Counting the levels of a potential that changes its power

In the continuum in three dimensions, H = −∇² + V(r) (ħ = 1, mass ½), with V(r) = 0.5r³/(1 + r). For E = 10, 7 and 5, limit the number N(ℓ) of levels below E with angular momentum ℓ, and the total Σ(2ℓ + 1)N(ℓ).

Limits and their constants are rounded outwards to the digits shown (lower ones down, upper ones up), before being turned into whole counts. The tables' limits and the percentages come from the printed numbers.

In t = ln r, N(ℓ) counts the levels of −d²/dt² − q below −λ², where λ = ℓ + ½ and q = r²(E − V). At E = 10, q = 10r² − 0.5r⁵/(1 + r), which peaks at r ≈ 3.5 and vanishes at 4.91. As q ≤ 64.15 ≤ 8.5², only ℓ ≤ 7 can count (Hardy). Each nodal interval needs its own share of ∫q₊^p dt, where q₊ = max(q, 0) (Bargmann for p = 1, otherwise Glaser–Martin–Grosse–Thirring):
∫q₊ dt ≈ 63.159, times 1/2, gives N ≤ 31.58/λ
∫q₊² dt ≈ 2697.2, times 3/16, gives N ≤ 505.8/λ³
∫q₊⁴ dt ≈ 7605600, times 945/8192, gives N ≤ 877400/λ⁷
∫√q₊ dt ≈ 12.419, times 2/π, gives N ≤ 7.91, as V is monotonic (Calogero–Cohn)
Solvable wells in t, with y ∝ r^b, give both limits. Morse's c + A(2y − y²) has ⌈(√A − √(λ² − c))/|b| − ½⌉ levels. A negative count means none. Interval arithmetic proves:
(a) Aimed at ℓ = 5, y = (r/3.4)² allows q ≥ −4.36 + 67(2y − y²), so N ≥ ⌈3.592 − √(λ² + 4.36)/2⌉.
(b) Aimed at ℓ = 0, y = (r/3.2)² allows q ≥ −0.3 + 54(2y − y²), so N ≥ ⌈3.174 − √(λ² + 0.3)/2⌉.
(c) Aimed at ℓ = 0, y = (r/3.5)² allows q ≤ 65(2y − y²), so N ≤ ⌈3.532 − λ/2⌉.
The table has the three integral limits that depend on λ, which are to be rounded down, and the lettered ones, which are to be rounded up. Then come the range that all the limits prove, Calogero and Cohn's included, and the true N from a validated node count.
ℓ | p=1 | p=2 | p=4 | (a) | (b) | (c) | proved | N
0 | 63.2 | 4050 | 113000000 | 2.51 | 2.80 | 3.29 | 3–4 | 4
1 | 21.1 | 150 | 51400 | 2.30 | 2.37 | 2.79 | 3 | 3
2 | 12.7 | 32.4 | 1440 | 1.96 | 1.89 | 2.29 | 2–3 | 3
3 | 9.03 | 11.8 | 137 | 1.55 | 1.40 | 1.79 | 2 | 2
4 | 7.02 | 5.56 | 23.5 | 1.11 | 0.90 | 1.29 | 2 | 2
5 | 5.75 | 3.05 | 5.77 | 0.65 | 0.41 | 0.79 | 1 | 1
6 | 4.86 | 1.85 | 1.79 | 0.17 | −0.09 | 0.29 | 1 | 1
7 | 4.22 | 1.20 | 0.66 | −0.31 | −0.59 | −0.21 | 0 | 0
The total, 84, is bracketed by 3 + 9 + 10 + 14 + 18 + 11 + 13 = 78 and 4 + 9 + 15 + 14 + 18 + 11 + 13 = 84. For ℓ ≤ 7, Bargmann alone allows 479, and all the integrals 203. Numerically, as λ rises from ½, N drops at λ ≈ 0.91, 2.93, 4.96 and 6.99. These have Σλ ≈ 15.79 and Σλ³ ≈ 489.5, which are 50% and 97% of their Lieb–Thirring limits, 31.58 and 505.8.

At E = 7, q = 7r² − 0.5r⁵/(1 + r), which peaks at r ≈ 3.0 and vanishes at 4.17. As q ≤ 32.65 ≤ 6.5², only ℓ ≤ 5 can count. The integrals are about 32.066, 696.67, 508650 and 8.8431, so N ≤ 16.04/λ, 130.7/λ³, 58680/λ⁷ and 5.63.
(a) Aimed at ℓ = 4, y = (r/2.9)² allows q ≥ −3.83 + 36(2y − y²), so N ≥ ⌈2.500 − √(λ² + 3.83)/2⌉.
(b) Aimed at ℓ = 0, y = (r/2.7)² allows q ≥ −0.16 + 27(2y − y²), so N ≥ ⌈2.098 − √(λ² + 0.16)/2⌉.
(c) Aimed at ℓ = 0, y = (r/3)² allows q ≤ 33(2y − y²), so N ≤ ⌈2.373 − λ/2⌉.
ℓ | p=1 | p=2 | p=4 | (a) | (b) | (c) | proved | N
0 | 32.1 | 1050 | 7520000 | 1.49 | 1.77 | 2.13 | 2–3 | 3
1 | 10.7 | 38.8 | 3440 | 1.26 | 1.32 | 1.63 | 2 | 2
2 | 6.42 | 8.37 | 96.2 | 0.91 | 0.83 | 1.13 | 1–2 | 2
3 | 4.59 | 3.05 | 9.13 | 0.49 | 0.33 | 0.63 | 1 | 1
4 | 3.57 | 1.44 | 1.58 | 0.04 | −0.17 | 0.13 | 1 | 1
5 | 2.92 | 0.79 | 0.39 | −0.42 | −0.66 | −0.37 | 0 | 0
The total, 35, is bracketed by 2 + 6 + 5 + 7 + 9 = 29 and 3 + 6 + 10 + 7 + 9 = 35.

At E = 5, q = 5r² − 0.5r⁵/(1 + r), which peaks at r ≈ 2.6 and vanishes at 3.58. As q ≤ 17.33 ≤ 4.5², only ℓ ≤ 3 can count. The integrals are about 16.981, 195.77, 40267 and 6.4306, so N ≤ 8.491/λ, 36.71/λ³, 4646/λ⁷ and 4.10.
(a) Aimed at ℓ = 2, y = (r/2.5)² allows q ≥ −2.84 + 20(2y − y²), so N ≥ ⌈1.736 − √(λ² + 2.84)/2⌉.
(b) Aimed at ℓ = 0, y = (r/2.3)² allows q ≥ −0.08 + 14(2y − y²), so N ≥ ⌈1.370 − √(λ² + 0.08)/2⌉.
(c) Aimed at ℓ = 0, y = (r/2.6)² allows q ≤ 18(2y − y²), so N ≤ ⌈1.622 − λ/2⌉.
ℓ | p=1 | p=2 | p=4 | (a) | (b) | (c) | proved | N
0 | 16.99 | 294 | 595000 | 0.85 | 1.08 | 1.38 | 2 | 2
1 | 5.67 | 10.9 | 272 | 0.60 | 0.60 | 0.88 | 1 | 1
2 | 3.40 | 2.35 | 7.62 | 0.22 | 0.11 | 0.38 | 1 | 1
3 | 2.43 | 0.86 | 0.73 | −0.21 | −0.39 | −0.12 | 0 | 0
The total is exactly 2 + 3 + 5 = 10.